Ground-state bootstrap of three planar rotors with antiferromagnetic coupling

The angles φⱼ have period 2π, and nⱼ = −i ∂/∂φⱼ has no cut-off. H = n₁² + n₂² + 0.5n₃² + V, with
  V = cos(φ₁ − φ₂) + 2 cos 2φ₂ + cos(φ₂ − φ₃) + cos 2φ₃.
Bound the ground energy E₀ on both sides.

Bounds are rounded outwards (lower ones down, upper ones up). Gaps and growth factors come from the printed numbers.

The ground state is invariant under (φ₁, φ₂, φ₃) → (−φ₁, −φ₂, −φ₃) and (φ₁, φ₂, φ₃) → (φ₁ + π, φ₂ + π, φ₃ + π). For an angle θ, write i[H, θ] = 2κm with [θ, m] = i, and V′ = i[m, V]. The stationarity of m sin tθ is the recursion 2κt⟨m cos tθ m⟩ = ⟨V′ sin tθ⟩ − ½κt³⟨cos tθ⟩. For instance, at t = 1:
  θ = φ₁ − φ₂: κ = 2, m = 0.5n₁ − 0.5n₂, V′ = −sin(φ₁ − φ₂) + 2 sin 2φ₂ + 0.5 sin(φ₂ − φ₃)
    ⟨m cos θ m⟩ = (−2 − 4⟨cos(φ₁ + φ₂)⟩ − ⟨cos(φ₁ − φ₃)⟩ − 4⟨cos(φ₁ − φ₂)⟩ + 2⟨cos(2φ₁ − 2φ₂)⟩ + ⟨cos(φ₁ − 2φ₂ + φ₃)⟩ + 4⟨cos(φ₁ − 3φ₂)⟩)/16
  θ = 2φ₂: κ = 4, m = 0.5n₂, V′ = 0.5 sin(φ₁ − φ₂) − 2 sin 2φ₂ − 0.5 sin(φ₂ − φ₃)
    ⟨m cos θ m⟩ = (−4 − ⟨cos(φ₁ + φ₂)⟩ − 8⟨cos 2φ₂⟩ − ⟨cos(φ₂ + φ₃)⟩ + ⟨cos(φ₁ − 3φ₂)⟩ + 4⟨cos 4φ₂⟩ + ⟨cos(3φ₂ − φ₃)⟩)/32
  θ = φ₂ − φ₃: κ = 1.5, m = (2n₂ − n₃)/3, V′ = (2 sin(φ₁ − φ₂) − 8 sin 2φ₂ − 3 sin(φ₂ − φ₃) + 2 sin 2φ₃)/3
    ⟨m cos θ m⟩ = (−6 − 4⟨cos(φ₁ − φ₃)⟩ − 20⟨cos(φ₂ + φ₃)⟩ − 9⟨cos(φ₂ − φ₃)⟩ + 4⟨cos(φ₁ − 2φ₂ + φ₃)⟩ + 16⟨cos(3φ₂ − φ₃)⟩ + 6⟨cos(2φ₂ − 2φ₃)⟩ + 4⟨cos(φ₂ − 3φ₃)⟩)/36

For a real periodic F, H is the local energy ε = (H exp F)/exp F plus a positive form in the operators ∂ⱼ − ∂ⱼF. Take
  F = −0.26 cos(φ₁ − φ₂) − 0.33 cos 2φ₂ − 0.18 cos(φ₂ − φ₃) − 0.38 cos 2φ₃
  ∂₁F = 0.26 sin(φ₁ − φ₂)
  ∂₂F = −0.26 sin(φ₁ − φ₂) + 0.66 sin 2φ₂ + 0.18 sin(φ₂ − φ₃)
  ∂₃F = −0.18 sin(φ₂ − φ₃) + 0.76 sin 2φ₃
  ε = −0.4541 − 0.1716 cos(φ₁ + φ₂) − 0.0468 cos(φ₁ − φ₃) + 0.48 cos(φ₁ − φ₂) + 0.68 cos 2φ₂ − 0.1872 cos(φ₂ + φ₃) + 0.73 cos(φ₂ − φ₃) + 0.24 cos 2φ₃ + 0.0676 cos(2φ₁ − 2φ₂) + 0.0468 cos(φ₁ − 2φ₂ + φ₃) + 0.1716 cos(φ₁ − 3φ₂) + 0.2178 cos 4φ₂ + 0.1188 cos(3φ₂ − φ₃) + 0.0243 cos(2φ₂ − 2φ₃) + 0.0684 cos(φ₂ − 3φ₃) + 0.1444 cos 4φ₃
A sum of squares proves ε ≥ −2.39, so E₀ ≥ −2.39.

At level L, an operator O combines products of up to L of V's exponentials, and of up to L − 1 with one nⱼ. Every state has ⟨O†O⟩ ≥ 0, and the ground state is stationary and has ⟨O†[H, O]⟩ ≥ 0 too. The least and greatest ⟨H⟩ that they allow bound E₀, by exactly checked semidefinite duals. The gap is from the lower bound to the best trial energy, relative to the energy gained from V, −E₀ ≈ 1.51.

L | operators | lower, from ⟨O†O⟩ alone | lower | upper | gap | seconds
1 | 12 | −1.99 | −1.84 | none | 0.22 | 0.09
2 | 64 | −1.550 | −1.526 | 1.17 | 0.014 | 8

Trial states give E₀ ≤ −1.455 (a product state) and E₀ ≤ −1.505 (all |nⱼ| ≤ 9). With constraints left out at level 2:

restriction | lower | distance from the best trial energy grows by
no exponential multiplies an nⱼ | −1.595 | ×4.3
no product of two exponentials | −1.589 | ×4.0
no new operator uses φ₁ − φ₂ | −1.593 | ×4.2
no new operator uses 2φ₂ | −1.577 | ×3.4
no new operator uses φ₂ − φ₃ | −1.569 | ×3.0

The constraints bound other means too. The last two columns are uncertified.

mean of | certified at level 2, with ⟨H⟩ ≤ the trial energy | an optimum of ⟨O†O⟩ ≥ 0 at level 1 | product state
cos(φ₁ − φ₂) | [−0.58, −0.46] | −0.59 | −0.49
cos(φ₂ − φ₃) | [−0.759, −0.672] | −0.59 | −0.73
cos 2φ₂ | [−0.550, −0.496] | −0.58 | −0.55
cos 2φ₃ | [−0.569, −0.498] | −0.60 | −0.56
n₁² | [0.14, 0.26] | 0.15 | 0.20
n₁n₂ | [−0.089, −0.038] | −0.037 | 0 within 10⁻⁴
n₃² | [0.67, 0.88] | 0.56 | 0.84

The harmonic approximation min V + ½Σω, with min V ≈ −5 and ω ≈ 1.33, 2.21, 4.51, gives −0.975, which is provably too high.